Contact forces on a line: energy bounds for AAB, ABB and AABB with masses 1 : 1

Particles on a continuous line, at zero total momentum, have H = Σpᵢ²/2mᵢ − Σgᵢⱼ δ(xᵢ − xⱼ), with ħ = 1, masses m_A = 1 and m_B = 1, and couplings g_AA = 0, g_AB = 3 and g_BB = −1. Like particles are bosons. Bound the bottom E of the spectrum of AAB, ABB and AABB, and test its stability.

Bounds given as decimals are rounded outwards (lower ones down, upper ones up), and decimal values of ε down. Percentages come from the printed numbers.

Pairs. If the kinetic energy is shared out as Σaᵢⱼpᵢⱼ², with pᵢⱼ conjugate to xᵢ − xⱼ, each attractive pair contributes at least −g²/4a. With μ the reduced mass, the naive a = 1/[2μ(N − 1)], for N particles, drops the pairs' overall motion, and Hall and Post's a = (mᵢ + mⱼ)/(2μΣm) does not. Their optimized version also mixes spectators' momenta into each pᵢⱼ (particles are numbered alphabetically). Percentages are gaps to the best upper bound, relative to its size.
For AAB, the attractive pairs AB get a = 1/2 and E ≥ 2 × (−9/2) = −9 (93%), or a = 2/3 and E ≥ 2 × (−27/8) = −27/4 (44%). With p₁₃ = (p₁ − p₃)/2 − (19/82)p₂, the shares can be a = 0.9325, rounded down, and E ≥ −4.826 (3.3%).
For ABB, the attractive pairs AB get a = 1/2 and E ≥ 2 × (−9/2) = −9 (133%), or a = 2/3 and E ≥ 2 × (−27/8) = −27/4 (75%). With p₁₂ = (p₁ − p₂)/2 + (19/82)p₃, the shares can be a = 0.9325, rounded down, and E ≥ −4.826 (25%).
For AABB, the attractive pairs AB get a = 1/3 and E ≥ 4 × (−27/4) = −27 (175%), or a = 1/2 and E ≥ 4 × (−9/2) = −18 (84%). With p₁₃ = (p₁ − p₃)/2 − (3/35)p₂ + (3/35)p₄, the shares can be a = 0.72829, rounded down, and E ≥ −12.358 (26%).

Orderings. Cut space into the orderings of the particles, and split each contact's g into shares y and y′ for the two orderings that meet there. In one ordering, give the particles numbers u that step up by y from left to right. Completing the squares |∂ᵢΨ + 2mᵢuᵢΨ|², with Σmu shifted to 0, absorbs those shares and leaves the energy ε = −2[Σmu² − (Σmu)²/Σm], so E ≥ min ε. One choice is y = g/2. Another is Barta's, 2mᵢuᵢ = −∂ᵢ ln ψ for ψ = exp(−Σκᵢⱼ|xᵢ − xⱼ|) with κ = μg, and then ε is ψ's local energy. Mirror images are counted together.
For AAB, κ = 0 (AA) and 3/2 (AB).
ordering | ε for y = g/2 | 2mu from ψ | its ε
AAB | −3 | −3/2, −3/2, 3 | −27/4
ABA | −9 | −3/2, 0, 3/2 | −9/4
Halving is limited by ABA, where u = (0, 3/2, 3) and E ≥ −2[45/4 − (9/2)²/3] = −9 (93%). Barta's choice is limited by AAB, and gives E ≥ −27/4 (44%).
For ABB, κ = 3/2 (AB) and −1/2 (BB).
ordering | ε for y = g/2 | 2mu from ψ | its ε
ABB | −7/3 | −3, 2, 1 | −7
BAB | −9 | −1, 0, 1 | −1
Halving is limited by BAB, where u = (0, 3/2, 3) and E ≥ −2[45/4 − (9/2)²/3] = −9 (133%). Barta's choice is limited by ABB, and gives E ≥ −7 (81%).
For AABB, κ = 0 (AA), 3/2 (AB) and −1/2 (BB).
ordering | ε for y = g/2 | 2mu from ψ | its ε
AABB | −27/8 | −3, −3, 7/2, 5/2 | −73/4
ABAB | −45/2 | −3, 1/2, 0, 5/2 | −31/4
ABBA | −13/2 | −3, 1/2, −1/2, 3 | −37/4
BAAB | −9 | −5/2, 0, 0, 5/2 | −25/4
Halving is limited by ABAB, where u = (0, 3/2, 3, 9/2) and E ≥ −2[63/2 − 9²/4] = −45/2 (129%). Barta's choice is limited by AABB, and gives E ≥ −73/4 (86%).

Best shares. Maximizing min ε, with y + y′ ≥ g at each contact, is a convex problem, whose solution is rounded here. The last column compares its multipliers with the orderings' probabilities in the best one-term trial state, each rounded so that they add up to 1. For AAB:
ordering | y | ε | probability
AAB | 0, 1.9 | −4.814 | 0.634 / 0.548
ABA | 1.1, 1.1 | −4.840 | 0.366 / 0.452
So E ≥ −4.840, and with six decimals in y, E ≥ −4.824 (3.2%, 0.05 s).
For ABB:
ordering | y | ε | probability
ABB | 1.97, −0.5 | −4.195 | 0.641 / 0.509
BAB | 1.03, 1.03 | −4.244 | 0.359 / 0.491
So E ≥ −4.244, and with six decimals in y, E ≥ −4.213 (9.1%, <0.01 s).
For AABB:
ordering | y | ε | probability
AABB | 0, 2.47, −0.5 | −10.107 | 0.293 / 0.217
ABAB | 1.41, 0.53, 1.18 | −10.042 | 0.355 / 0.390
ABBA | 1.82, −0.5, 1.82 | −10.110 | 0.171 / 0.176
BAAB | 1.59, 0, 1.59 | −10.113 | 0.181 / 0.217
So E ≥ −10.113, and with six decimals in y, E ≥ −10.086 (2.8%, 0.02 s).

Upper bounds. The state exp(−Σ c × gap between neighbours) is continuous if each rate c depends only on the two groups that the gap separates, and an ordering then has weight Π1/c, as does its mirror image.
For AAB, ψ has c = 3/2 (A|AB) and 3 (B|AA), and the weighted mean of its ε gives E ≤ −9/2. Rates (1.7, 2.8) give −4.633, and a sum of six such terms gives −4.673 (0.2 s).
For ABB, ψ has c = 3 (A|BB) and 1 (B|AB), and the weighted mean of its ε gives E ≤ −17/5. Rates (2.7, 1.4) give −3.787, and a sum of six such terms gives −3.863 (0.4 s).
For AABB, ψ has c = 3 (A|ABB), 5/2 (B|AAB), 6 (AA|BB) and 5/2 (AB|AB), and the weighted mean of its ε gives E ≤ −9.434. Rates (3, 2.7, 5.4, 3) give −9.706, and a sum of six such terms gives −9.809 (2.2 s).

Result. The same method bounds the fragments, whose energies are the break-up thresholds. For AAB, −4.824 ≤ E ≤ −4.673. The thresholds obey E(AB) ≥ −9/4 and E(AA) ≥ 0, so AAB is stable by at least 2.4. For ABB, −4.213 ≤ E ≤ −3.863. The thresholds obey E(AB) ≥ −9/4 and E(BB) ≥ 0, so ABB is stable by at least 1.6. For AABB, −10.086 ≤ E ≤ −9.809. The thresholds obey E(AAB) ≥ −4.824, E(AB) + E(AB) ≥ −4.500, E(ABB) ≥ −4.213 and E(BB) + E(AA) ≥ 0, so AABB is stable by at least 4.9.